Which solvable potential comes closest to the log-cosh potential?

In the continuum in three dimensions, H = −∇² + V(r) (ħ = 1, mass ½), with V(r) = 20 ln(cosh(r)). With n radial nodes, bound the levels (n = 0, ℓ = 3), (n = 1, ℓ = 2), (n = 2, ℓ = 1) and (n = 3, ℓ = 0) by pointwise comparison with solvable potentials. Errors, in brackets, are relative to the kinetic energy.

Bounds are rounded outwards (lower ones down, upper ones up). Errors and the gap come from the printed numbers.

Let U be V plus the centrifugal term. If U − W ≥ c everywhere, min–max puts each level above c plus W's level, and U − W ≤ c puts it below. Each c is proved in interval arithmetic, for rounded parameters. Only some of the forms tried are listed. On each side the last is the best, leaving aside any that barely improves on a simpler one. Errors are measured from the middle of the node count's interval.

For n = 0, ℓ = 3, U = 20 ln(cosh(r)) + 12/r², and a validated node count gives 25.1410 < E < 25.1411, with a kinetic energy near 11.2.
- The Coulomb form, W = s(s − 1)/r² − b/r, has the level −b²/(2n + 2s)². With s = 4 and b = 25.6: W = 12/r² − 25.6/r and U − W ≥ 33.18, tightest at r ≈ 1.2. Adding −(25.6/8)² ≈ −10.24 gives E ≥ 22.9 (20%).
- The Pöschl–Teller form, W = α²s(s − 1)/sinh²(αr) − α²b(b + 1) sech²(αr), has the level −α²(b − s − 2n)² if b > s + 2n. With α = 0.36, s = 3.96 and b = 22.2: W = 1.51911936/sinh²(0.36r) − 66.749184 sech²(0.36r) and U − W ≥ 68.2362, tightest at r ≈ 1.6. Adding −(0.36·18.24)² ≈ −43.1176 gives E ≥ 25.118 (0.21%).
- From below, the search found no gain from moving s away from 4 in the Coulomb form.
- The oscillator form, W = s(s − 1)/r² + b²r², has the level b(4n + 2s + 1). With s = 4 and b = 2.55: W = 12/r² + 6.5025r² and U − W ≤ 2.588, tightest at r ≈ 1.3. Adding 2.55·9 ≈ 22.950 gives E ≤ 25.54 (3.6%).
- The trigonometric Rosen–Morse form, W = s(s − 1)α²/sin²(αr) − bα cot(αr), has the level −b²/(2n + 2s)² + α²(n + s)² inside a wall at π/α. With α = 0.82, s = 5.22 and b = 27: W = 14.81189616/sin²(0.82r) − 22.14 cot(0.82r) and U − W ≤ 13.64, tightest at r ≈ 0.93 and 1.6. Adding 4.2804² − (27/10.44)² ≈ 11.633 gives E ≤ 25.28 (1.2%).
- From above, the search found no gain from moving s away from 4 in the oscillator form.
The gap is 1.4%. This is how far the two best curves lie from U:
r | 0.7 | 0.97 | 1.3 | 1.6 | 2
probability inside r | 2% | 15% | 52% | 82% | 98%
Pöschl–Teller, below | 0.061 | 0.005 | 0.010 | 0.001 | 0.137
trigonometric Rosen–Morse, above | 0.602 | 0.005 | 0.070 | 0.005 | 0.558

For n = 1, ℓ = 2, U = 20 ln(cosh(r)) + 6/r², and a validated node count gives 29.5150 < E < 29.5151, with a kinetic energy near 12.8.
- Coulomb, with s = 3 and b = 26: W = 6/r² − 26/r and U − W ≥ 33.51, tightest at r ≈ 1.2. Adding −(26/8)² ≈ −10.56 gives E ≥ 22.9 (52%).
- Pöschl–Teller, with α = 0.34, s = 2.95 and b = 24.6: W = 0.664989/sinh²(0.34r) − 72.800256 sech²(0.34r) and U − W ≥ 74.0851, tightest at r ≈ 0.77 and 1.9. Adding −(0.34·19.65)² ≈ −44.6358 gives E ≥ 29.449 (0.52%).
- Oscillator, with s = 3 and b = 2.47: W = 6/r² + 6.1009r² and U − W ≤ 3.39, tightest at r ≈ 1.5. Adding 2.47·11 ≈ 27.17 gives E ≤ 30.6 (8.5%).
- Trigonometric Rosen–Morse, with α = 0.85, s = 4.19 and b = 23.6: W = 9.65700725/sin²(0.85r) − 20.06 cot(0.85r) and U − W ≤ 15.691, tightest at r ≈ 0.70 and 1.9. Adding 4.4115² − (23.6/10.38)² ≈ 14.292 gives E ≤ 29.99 (3.7%).

For n = 2, ℓ = 1, U = 20 ln(cosh(r)) + 2/r², and a validated node count gives 33.822 < E < 33.823, with a kinetic energy near 14.4.
- Pöschl–Teller, with α = 0.35, s = 1.99 and b = 23.7: W = 0.24133725/sinh²(0.35r) − 71.710275 sech²(0.35r) and U − W ≥ 72.097, tightest at r ≈ 2.0. Adding −(0.35·17.71)² ≈ −38.421 gives E ≥ 33.67 (1.1%).
- Oscillator, with s = 2 and b = 2.37: W = 2/r² + 5.6169r² and U − W ≤ 4.57, tightest at r ≈ 1.7. Adding 2.37·13 ≈ 30.81 gives E ≤ 35.4 (11%).
- Trigonometric Rosen–Morse, with α = 0.88, s = 3.14 and b = 19.6: W = 5.20365824/sin²(0.88r) − 17.248 cot(0.88r) and U − W ≤ 18.36, tightest at r ≈ 0.51 and 2.1. Adding 4.5232² − (19.6/10.28)² ≈ 16.82 gives E ≤ 35.2 (9.6%).

For n = 3, ℓ = 0, U = 20 ln(cosh(r)), and a validated node count gives 38.063 < E < 38.064, with a kinetic energy near 15.9.
- Pöschl–Teller, with α = 0.34, s = 0.99 and b = 25: W = −0.00114444/sinh²(0.34r) − 75.14 sech²(0.34r) and U − W ≥ 75.32, tightest at r ≈ 2.2. Adding −(0.34·18.01)² ≈ −37.496 gives E ≥ 37.82 (1.5%).
- Trigonometric Rosen–Morse, with α = 0.89, s = 2.31 and b = 16.6: W = 2.39697381/sin²(0.89r) − 14.774 cot(0.89r) and U − W ≤ 21.69, tightest at r ≈ 0.37 and 2.3. Adding 4.7259² − (16.6/10.62)² ≈ 19.89 gives E ≤ 41.6 (22%).
- Oscillator, with s = 1 and b = 2.29: W = 5.2441r² and U − W ≤ 5.69, tightest at r ≈ 1.8. Adding 2.29·15 ≈ 34.35 gives E ≤ 40.1 (13%).

By these comparisons, the step from (n = 0, ℓ = 3) up to (n = 1, ℓ = 2) is between 4.16 and 4.88, which proves their order.